From DQG towards DQG+T1+T2, one inequality at a time: SeS₂ with S1–Se–S2 at 150°, (6e, 6o)

The model geometry is C2v, with these bond lengths in Å: each Se–S 2.05. Angle: S1–Se–S2 116°. From there the angle S1–Se–S2 is set to 150°. H is the Coulomb Hamiltonian of 6 electrons in the 6 natural orbitals of a ¹A₁ CASSCF/cc-pVDZ solution, with 30 inner orbitals (14 a₁, 2 a₂, 5 b₁, 9 b₂) kept full. This finite model is defined by its integrals in double precision, and its lower bounds say nothing about the continuum.

Orbitals (C2v labels; main atomic weights; outer means beyond the valence shells):
1 (a₁): in-plane π(Se–S); Se 4p 42%, S 3p 39%
2 (b₂): σ(Se–S); S 3p 76%, Se 4p 18%
3 (a₂): nonbonding π; S 3p 99%
4 (b₁): π*(Se–S); S 3p 64%, Se 4p 35%
5 (a₁): σ*(Se–S); S 3p 57%, Se 4p 24%
6 (b₂): partly outer

The determinant Φ with occupations |222000⟩ lies at −3194.7765 hartree. E is H's lowest singlet eigenvalue, in millihartree (mEh) from there, and −E will be called the correlation energy. Starting from the DQG lower bound, how much does each short violated inequality of type T1 or T2 buy?

Energy bounds are rounded outwards (lower ones down, upper ones up). The gaps and percentages that follow come from the printed numbers.

⟨H⟩ is linear in the one- and two-electron density matrices (the moments), so its minimum under conditions that every state obeys is a lower bound, here certified in interval arithmetic. The minimizing moments are called the optimum. With annihilators a, occupations n = a†a and their total N, ⟨B†B⟩ ≥ 0 for any linear combination B of monomials aa (D), a†a† (Q) or a†a (G). For aaa (T1) or a†aa (T2), the three-electron terms cancel in ⟨B†B + BB†⟩ ≥ 0. The moments are spin-invariant, and obey the sum rules ⟨X(N − 6)⟩ = ⟨XS_z⟩ = 0 for X = 1 or a†a.

Full CI (52 ¹A₁ functions) gives a state Ψ with the leading weights |222000⟩ 0.885, |220200⟩ 0.062, |211110⟩ 0.024, |202020⟩ 0.0080, |112011⟩ 0.0071, |022020⟩ 0.0069 and occupations 1.974, 1.945, 1.842, 0.158, 0.069, 0.012. Ψ proves E ≤ −80.381 and is numerically exact, so a lower bound's gap to that is its own slack. DQG gives E ≥ −87.41, a gap of 8.7% of the correlation energy, and DQG+T1+T2 gives E ≥ −80.964 (0.73%, in 0.2 s). Each step below finds a few monomials that expose a violation in the last optimum, imposes the condition on all their combinations (a small block of its matrix), and minimizes again. Progress is given as a share of the way from DQG to DQG+T1+T2. Moments are uncertified, and those of the DQG optimum include the occupations 1.966, 1.937, 1.832, 0.170, 0.080, 0.016.

Step 1. The optimum violates T2 on orbitals 3 [nonbonding π], 4 [π*(Se–S)] and 5 [σ*(Se–S)]. Take B₁ = a†₅↓a₄↑a₃↓ and B₂ = a†₅↑a₄↑a₃↑ (braces are anticommutators).
rounded mean of | Ψ | DQG
{B₁†, B₁} = n₃↓n₄↑(1−n₅↓) + (1−n₃↓)(1−n₄↑)n₅↓ = n₅↓ + n₃↓n₄↑ − n₃↓n₅↓ − n₄↑n₅↓ | 0.009 | 0.001
{B₂†, B₂} = n₃↑n₄↑(1−n₅↑) + (1−n₃↑)(1−n₄↑)n₅↑ | 0.002 | −0.002
{B₁†, B₂} = −[n₄↑ + (1−n₄↑)]a†₃↓a†₅↑a₅↓a₃↑ = −a†₃↓a†₅↑a₅↓a₃↑ | −0.003 | −0.007
The last column's −0.002 for B₂ is already impossible, and the cross term makes it worse. For B = B₁ + B₂, ⟨B†B + BB†⟩ = 0.001 − 0.002 − 2×0.007 = −0.015, against 0.005 in Ψ. Then E ≥ −87.01, up by 0.40, and 6.2% of the way.

Step 2. The optimum violates T2 on orbitals 2 [σ(Se–S)], 3 [nonbonding π], 4 [π*(Se–S)] and 5 [σ*(Se–S)]. Take B₁ = a†₄↓a₄↑a₂↓ and B₂ = a†₅↑a₄↑a₃↑.
rounded mean of | Ψ | after step 1
{B₁†, B₁} = n₂↓n₄↑(1−n₄↓) + (1−n₂↓)(1−n₄↑)n₄↓ = n₄↓ + n₂↓n₄↑ − n₂↓n₄↓ − n₄↑n₄↓ | 0.009 | 0.004
{B₂†, B₂} = n₃↑n₄↑(1−n₅↑) + (1−n₃↑)(1−n₄↑)n₅↑ | 0.002 | 0.000
{B₁†, B₂} = −[n₄↑ + (1−n₄↑)]a†₂↓a†₅↑a₄↓a₃↑ = −a†₂↓a†₅↑a₄↓a₃↑ | 0.002 | 0.008
In the last column B₂ has a mean square of about zero, which by Cauchy–Schwarz leaves no room for such a cross term. For B = B₁ − B₂, ⟨B†B + BB†⟩ = 0.004 + 0.000 − 2×0.008 = −0.012, against 0.007 in Ψ. Then E ≥ −86.79, up by 0.22, and 9.6% of the way.

Step 3. The optimum violates T1 on orbitals 2 [σ(Se–S)], 3 [nonbonding π] and 4 [π*(Se–S)]. Take B₁ = a₄↓a₃↑a₂↑ and B₂ = a₄↑a₃↑a₂↓.
rounded mean of | Ψ | after step 2
{B₁†, B₁} = n₂↑n₃↑n₄↓ + (1−n₂↑)(1−n₃↑)(1−n₄↓) = 1 − n₂↑ − n₃↑ − n₄↓ + n₂↑n₃↑ + n₂↑n₄↓ + n₃↑n₄↓ | 0.009 | 0.003
{B₂†, B₂} = n₂↓n₃↑n₄↑ + (1−n₂↓)(1−n₃↑)(1−n₄↑) | 0.001 | 0.000
{B₁†, B₂} = [n₃↑ + (1−n₃↑)]a†₂↑a†₄↓a₄↑a₂↓ = a†₂↑a†₄↓a₄↑a₂↓ | 0.003 | 0.006
In the last column B₂ has a mean square of about zero, which by Cauchy–Schwarz leaves no room for such a cross term. For B = B₁ − B₂, ⟨B†B + BB†⟩ = 0.003 + 0.000 − 2×0.006 = −0.009, against 0.004 in Ψ. Then E ≥ −86.68, up by 0.11, and 11% of the way.

Step 4. The optimum violates T2 on orbitals 2 [σ(Se–S)], 3 [nonbonding π], 4 [π*(Se–S)] and 5 [σ*(Se–S)]. Take B₁ = a†₅↓a₄↑a₂↑ and B₂ = a†₄↓a₄↑a₃↑.
rounded mean of | Ψ | after step 3
{B₁†, B₁} = n₂↑n₄↑(1−n₅↓) + (1−n₂↑)(1−n₄↑)n₅↓ = n₅↓ + n₂↑n₄↑ − n₂↑n₅↓ − n₄↑n₅↓ | 0.0738 | 0.0694
{B₂†, B₂} = n₃↑n₄↑(1−n₄↓) + (1−n₃↑)(1−n₄↑)n₄↓ | 0.0010 | −0.0009
{B₁†, B₂} = −[n₄↑ + (1−n₄↑)]a†₂↑a†₄↓a₅↓a₃↑ = −a†₂↑a†₄↓a₅↓a₃↑ | −0.0077 | −0.0125
The last column's −0.0009 for B₂ is already impossible, and the cross term makes it worse. For B = B₁ + 4B₂, ⟨B†B + BB†⟩ = 0.0694 − 16×0.0009 − 8×0.0125 = −0.0450, against 0.0282 in Ψ. Then E ≥ −86.45, up by 0.23, and 15% of the way.

Step 5. The optimum violates T1 on orbitals 1 [in-plane π(Se–S)], 3 [nonbonding π], 4 [π*(Se–S)] and 5 [σ*(Se–S)]. Take B₁ = a₅↑a₄↑a₃↓ and B₂ = a₄↑a₃↑a₁↓.
rounded mean of | Ψ | after step 4
{B₁†, B₁} = n₃↓n₄↑n₅↑ + (1−n₃↓)(1−n₄↑)(1−n₅↑) = 1 − n₃↓ − n₄↑ − n₅↑ + n₃↓n₄↑ + n₃↓n₅↑ + n₄↑n₅↑ | 0.008 | 0.011
{B₂†, B₂} = n₁↓n₃↑n₄↑ + (1−n₁↓)(1−n₃↑)(1−n₄↑) | 0.001 | −0.001
{B₁†, B₂} = −[n₄↑ + (1−n₄↑)]a†₃↓a†₅↑a₃↑a₁↓ = −a†₃↓a†₅↑a₃↑a₁↓ | 0.000 | −0.006
The last column's −0.001 for B₂ is already impossible, and the cross term makes it worse. For B = B₁ + 2B₂, ⟨B†B + BB†⟩ = 0.011 − 4×0.001 − 4×0.006 = −0.017, against 0.012 in Ψ. Then E ≥ −86.27, up by 0.18, and 18% of the way.

Step 6. The optimum violates T1 on orbitals 1 [in-plane π(Se–S)], 3 [nonbonding π] and 4 [π*(Se–S)]. Take B₁ = a₃↓a₃↑a₁↑ and B₂ = a₄↓a₄↑a₁↑.
rounded mean of | Ψ | after step 5
{B₁†, B₁} = n₁↑n₃↑n₃↓ + (1−n₁↑)(1−n₃↑)(1−n₃↓) = 1 − n₁↑ − n₃↑ − n₃↓ + n₁↑n₃↑ + n₁↑n₃↓ + n₃↑n₃↓ | 0.8988 | 0.9063
{B₂†, B₂} = n₁↑n₄↑n₄↓ + (1−n₁↑)(1−n₄↑)(1−n₄↓) | 0.0766 | 0.0646
{B₁†, B₂} = [n₁↑ + (1−n₁↑)]a†₃↑a†₃↓a₄↓a₄↑ = a†₃↑a†₃↓a₄↓a₄↑ | −0.2431 | −0.2484
In the last column the cross term's size exceeds the Cauchy–Schwarz limit √(0.9063×0.0646) = 0.2420. For B = B₁ + 4B₂, ⟨B†B + BB†⟩ = 0.9063 + 16×0.0646 − 8×0.2484 = −0.0473, against 0.1796 in Ψ. Then E ≥ −86.26, up by 0.01, and 18% of the way.

Step 7. The optimum violates T1 on orbitals 1 [in-plane π(Se–S)], 3 [nonbonding π] and 4 [π*(Se–S)]. Take B₁ = a₃↑a₁↓a₁↑ and B₂ = a₄↓a₄↑a₃↑.
rounded mean of | Ψ | after step 6
{B₁†, B₁} = n₁↑n₁↓n₃↑ + (1−n₁↑)(1−n₁↓)(1−n₃↑) = 1 − n₁↑ − n₁↓ − n₃↑ + n₁↑n₁↓ + n₁↑n₃↑ + n₁↓n₃↑ | 0.9063 | 0.9146
{B₂†, B₂} = n₃↑n₄↑n₄↓ + (1−n₃↑)(1−n₄↑)(1−n₄↓) | 0.0008 | −0.0001
{B₁†, B₂} = [n₃↑ + (1−n₃↑)]a†₁↑a†₁↓a₄↓a₄↑ = a†₁↑a†₁↓a₄↓a₄↑ | −0.0144 | −0.0497
The last column's −0.0001 for B₂ is already impossible, and the cross term makes it worse. For B = B₁ + 12B₂, ⟨B†B + BB†⟩ = 0.9146 − 144×0.0001 − 24×0.0497 = −0.2926, against 0.6759 in Ψ. Then E ≥ −86.10, up by 0.16, and 20% of the way.

Step 8. The optimum violates T1 on orbitals 2 [σ(Se–S)], 3 [nonbonding π] and 4 [π*(Se–S)]. For B = a₄↑a₃↑a₂↑, {B†, B} = n₂↑n₃↑n₄↑ + (1−n₂↑)(1−n₃↑)(1−n₄↑) = 1 − n₂↑ − n₃↑ − n₄↑ + n₂↑n₃↑ + n₂↑n₄↑ + n₃↑n₄↑ has the rounded mean 0.000 in Ψ, but −0.002 in that optimum. Then E ≥ −85.94, up by 0.16, and 23% of the way.

Some later steps, taken in the same way:
step | type | the block's lowest eigenvalue | E ≥ | of the way | gap over −E
10 | T2 | −0.0022 | −85.70 | 27% | 6.6%
15 | T1 | −0.0018 | −85.45 | 30% | 6.3%
20 | T1 | −0.00076 | −85.22 | 34% | 6.0%
30 | T2 | −0.00085 | −84.88 | 39% | 5.6%
40 | T2 | −0.00046 | −84.69 | 42% | 5.4%

At step 10, withdrawing the block of step 1, 2, 3, 4, 5, 6, 7 or 8 would cost 0.22, under 0.01, under 0.01, 0.30, 0.10, under 0.01, 0.09 or 0.18 mEh. After step 40, the whole matrices still have an eigenvalue of −0.0046 in T1 and −0.0093 in T2.